Certified correlations of a spin-½ Heisenberg strip with three sites, one heptagon and one octagon per cell

Each cell n ∈ ℤ has spins aₙ, bₙ and cₙ of length ½ (ħ = 1), and

H = Σₙ [0.25 (aₙ·bₙ + bₙ·cₙ + cₙ·aₙ₊₂) + aₙ·bₙ₊₁].

Bound the mean of O = bₙ·cₙ, averaged over n, in every ground state, and then other correlations.

Bounds, including those on probabilities, are rounded outwards (lower ones down, upper ones up). Widths and probabilities come from the printed bounds.

The spectrum of O runs from −0.75 to 0.25. A matrix-product state of bond dimension χ = 48 has energy at most U = −0.7994 per cell. A ground state of H is a trial state for H + tΣₙO, so if that operator's energy is at least L(t), then t⟨O⟩ ≥ L(t) − U.

For t = 1, that operator is the sum of the translates of

K = 0.25 a₂·b₂ + a₁·b₂ + 0.25 b₁·c₁ + b₂·c₂ + 0.25 c₁·a₃.

The sectors of K begin at −(9 + 2√33)/16 ≈ −1.281 for total spin ½, −(9 + 2√33)/16 ≈ −1.281 for 3/2, −0.906 for 5/2 and 0.6875 for 7/2. So ⟨O⟩ ≥ (−1.281 + 0.7994)/1 ≥ −0.482.

For t = −2, take

K = 0.25 a₁·b₁ + a₁·b₂ − (5/12) b₁·c₁ − (4/3) b₂·c₂ + 0.25 c₁·a₃.

The cluster also holds a₂, which this operator leaves free but the sectors count. The sectors of K begin at −1.211 for total spin ½, −1.211 for 3/2, −1.004 for 5/2 and −0.0625 for 7/2. So ⟨O⟩ ≤ (−1.211 + 0.7994)/(−2) ≤ 0.206.

Averaged over translations, any state's density matrix on the consecutive sites b₁, c₁, a₂, b₂, c₂, a₃, b₃, c₃, a₄, b₄, c₄ (written b₁…c₄) has equal marginals on its first and last eight spins. Minimizing the energy over all such matrices, at round values of t picked with hindsight from the optimization below, gives:

t | L(t) | ⟨O⟩
−0.5 | −0.795 | ≤ −0.008
−0.2 | −0.7776 | ≤ −0.109
−0.1 | −0.7921 | ≤ −0.073
0.1 | −0.8380 | ≥ −0.386
0.2 | −0.8678 | ≥ −0.342
0.5 | −0.981 | ≥ −0.364

With t optimized for each side, and shown rounded, the interval closes as follows. Each row rests on separate certificates, which are not printed. At infinite t, H drops out, which leaves a bound on O alone, such as an end of its spectrum. Widths are fractions of the operator's spectral range.

best cluster tried of each length, by L(0) | L(0) | best t (lower, upper) | ⟨O⟩ | width | time
c₁…b₃ | −1.129 | ∞, −∞ | −0.75 to 0.25 | 100% | 0.05 s
a₁…a₃ | −0.958 | 0.87, −1.7021 | −0.458 to 0.196 | 65% | 0.07 s
a₁…b₃ | −0.958 | 0.87, −1.693 | −0.458 to 0.194 | 65% | 0.1 s
c₁…b₄ | −0.819 | 0.264, −0.248 | −0.395 to −0.093 | 30% | 0.2 s
c₁…c₄ | −0.816 | 0.24056, −0.184 | −0.385 to −0.110 | 28% | 0.6 s
b₁…c₄ | −0.813 | 0.249, −0.182 | −0.340 to −0.111 | 23% | 2 s

Without any U, b₁…c₄ allows −0.75 to 0.25; with U = −0.358 (χ = 1), −0.729 to 0.25; with U = −0.571 (χ = 2), −0.638 to 0.244; with U = −0.778 (χ = 4), −0.404 to −0.007; with U = −0.789 (χ = 8), −0.375 to −0.057.

The same method bounds other means. The last two columns, from the density matrix that gives L(0) and from the trial state, are uncertified.

operator | spectral range | proved on b₁…c₄ | width | at L(0) | trial state
aₙ·bₙ | 1 | −0.147 to 0.021 | 17% | −0.059 | −0.058
aₙ·bₙ₊₁ | 1 | −0.730 to −0.612 | 12% | −0.682 | −0.695
bₙ·cₙ | 1 | −0.340 to −0.111 | 23% | −0.230 | −0.181
cₙ·aₙ₊₂ | 1 | −0.341 to −0.117 | 22% | −0.232 | −0.179
cₙ·aₙ₊₁ | 1 | −0.149 to 0.081 | 23% | −0.035 | −0.034
aₙ·cₙ | 1 | −0.092 to 0.128 | 22% | 0.036 | 0.034
bₙ·aₙ₊₁ | 1 | −0.093 to 0.091 | 18% | 0.009 | 0.005
aₙ·aₙ₊₁ | 1 | −0.026 to 0.116 | 14% | 0.050 | 0.050
cₙ·cₙ₊₁ | 1 | −0.369 to 0.189 | 56% | 0.067 | 0.078

These averages over n have consequences. The spins aₙ and bₙ₊₁ are entangled for at least some n, as −0.612 < −0.25, the limit for separable states, and form a singlet with mean probability 86.2 to 98.0%. The signs of ⟨aₙ·bₙ⟩, ⟨cₙ·aₙ₊₁⟩, ⟨aₙ·cₙ⟩, ⟨bₙ·aₙ₊₁⟩, ⟨aₙ·aₙ₊₁⟩ and ⟨cₙ·cₙ₊₁⟩ stay open.